Positive kernels for the spin-3/2 chain with Heisenberg couplings (1/2)^(r − 1)

Each site n ∈ ℤ has a spin Sₙ of length 3/2 (ħ = 1), and

H = Σₙ Σᵣ J(r) Sₙ·Sₙ₊ᵣ,

with J(r) = (1/2)^(r − 1) for every r ≥ 1. Bound the ground-state energy per site, e, with no cut-off on the range.

Bounds are rounded outwards (lower ones down, upper ones up), and each term of a lower bound, such as the self-energy, is rounded down. Gaps and percentages come from the printed numbers.

For a block of ℓ adjacent spins with total spin T, let Q(ℓ) = T² ≥ 0. Summed over positions, it holds each pair at distance r < ℓ with weight 2(ℓ − r), and each Sₙ² with weight ℓ. Since J = 1, 1/2, 1/4, 1/8, 1/16, 1/32, … is convex, the numbers a(ℓ) = [J(ℓ − 1) − 2J(ℓ) + J(ℓ + 1)]/2 are positive: a(4) = 1/32, a(5) = 1/64, a(6) = 1/128, a(7) = 1/256, …. Per site, the sum of a(ℓ)Q(ℓ) over ℓ ≥ 4 is ½G(0) Sₙ² + Σᵣ G(r) Sₙ·Sₙ₊ᵣ, where G equals J for r ≥ 3 and continues inwards along a straight line, G(2) = 3/8, G(1) = 1/2 and G(0) = 5/8. G is called a positive kernel because this operator is nonnegative. Odd blocks have half-integer spin and Q ≥ 3/4, so it is even at least (3/4)[a(5) + a(7) + …] ≥ 0.0156.

Taking that operator out of H leaves J − G = 1/2 at r = 1 and 1/8 at r = 2, and the self-energy −(5/16) Sₙ² = −75/64. Apart from that constant, this is the sum of the translates of

K = (1/4) (S₁·S₂ + S₂·S₃) + (1/8) S₁·S₃,

and so at least K's lowest level per site. The sectors of K begin at −1.21875 for total spin ½ (2 multiplets), −1.21875 for 3/2 (4), −0.59375 for 5/2 (3), 0.28125 for 7/2 (2) and 1.40625 for 9/2 (1). So e ≥ −1.2188 − 1.1719 + 0.0156 = −2.3751.

A matrix-product state of bond dimension 24, with blocks of over 49 spins bounded piecewise by Cauchy–Schwarz, gives e ≤ −2.203. It has ⟨Q(4)⟩ = 2.39, ⟨Q(5)⟩ = 3.08, ⟨Q(6)⟩ = 2.58, ⟨Q(7)⟩ = 3.05 and ⟨Q(12)⟩ = 2.81. Its Σ a(ℓ)[⟨Q(ℓ)⟩ − min Q(ℓ)] over 4 ≤ ℓ ≤ 49 is 0.15, which is 87% of the gap from −2.203 down to −2.3751.

Using only blocks with ℓ ≥ 6 gives G(0), …, G(4) ≈ 0.21875, 0.1875, 0.15625, 0.1250, 0.0938, so J − G ≈ 0.8125, 0.3438, 0.1250, 0.0312. Sharing each remaining term unevenly among its copies on five spins gives

K = 0.15 S₁·S₂ + 0.25 S₂·S₃ + 0.2625 S₃·S₄ + 0.15 S₄·S₅ + 0.1 S₁·S₃ + 0.1438 S₂·S₄ + 0.1 S₃·S₅ + 0.0625 S₁·S₄ + 0.0625 S₂·S₅ + 0.0312 S₁·S₅.

The lowest sectors of K begin at −1.847 for total spin ½, −1.8580 for 3/2, −1.561 for 5/2 and −1.152 for 7/2. So e ≥ −1.8580 − 0.4102 (self-energy) + 0.0039 (odd blocks) − 0.0004 (rounding of the couplings) = −2.2647.

Below, couplings that fit in a cluster are bounded by minimizing over density matrices with equal left and right marginals. The longer ones are each set to their least value, −3.75 J(r), or absorbed in a kernel that equals J at those distances. It is the straight line, or an optimized one that may hold any squares of weighted sums of 25 adjacent spins and reweight the odd blocks. A gap is the distance to −2.203 as a fraction of |e| ≈ 2.203.

spins | ΣJ beyond the cluster | bond by bond | gap | straight line | gap | optimized | gap | its time
3 | 0.50 | −4.50001 | 104% | −2.37501 | 7.8% | −2.30001 | 4.4% | 0.1 s
4 | 0.25 | −3.563 | 62% | −2.37501 | 7.8% | −2.30001 | 4.4% | 0.2 s
5 | 0.13 | −2.790 | 27% | −2.264 | 2.8% | −2.245 | 1.9% | 0.3 s
6 | 0.063 | −2.561 | 16% | −2.264 | 2.8% | −2.245 | 1.9% | 6 s

Altogether −2.245 ≤ e ≤ −2.203. The lower bound comes from the table's optimized entry for five spins, by a separate certificate that is not printed. On six spins the optimized kernel leaves a gap of 0.042, 8.5 times smaller than the 0.358 from bounding far bonds one by one. The kernels there, and the uncertified means of Sₙ·Sₙ₊ᵣ, are:

r | J | straight-line G | optimized G | mean with the optimized G | in the trial state
0 | – | 0.125 | 0.194 | – | –
1 | 1.0 | 0.109 | 0.184 | −2.866 | −2.776
2 | 0.50 | 0.094 | 0.158 | 1.786 | 1.526
3 | 0.25 | 0.078 | 0.125 | −1.591 | −1.027
4 | 0.13 | 0.063 | 0.090 | 1.786 | 0.746
5 | 0.063 | 0.047 | 0.057 | −2.866 | −0.594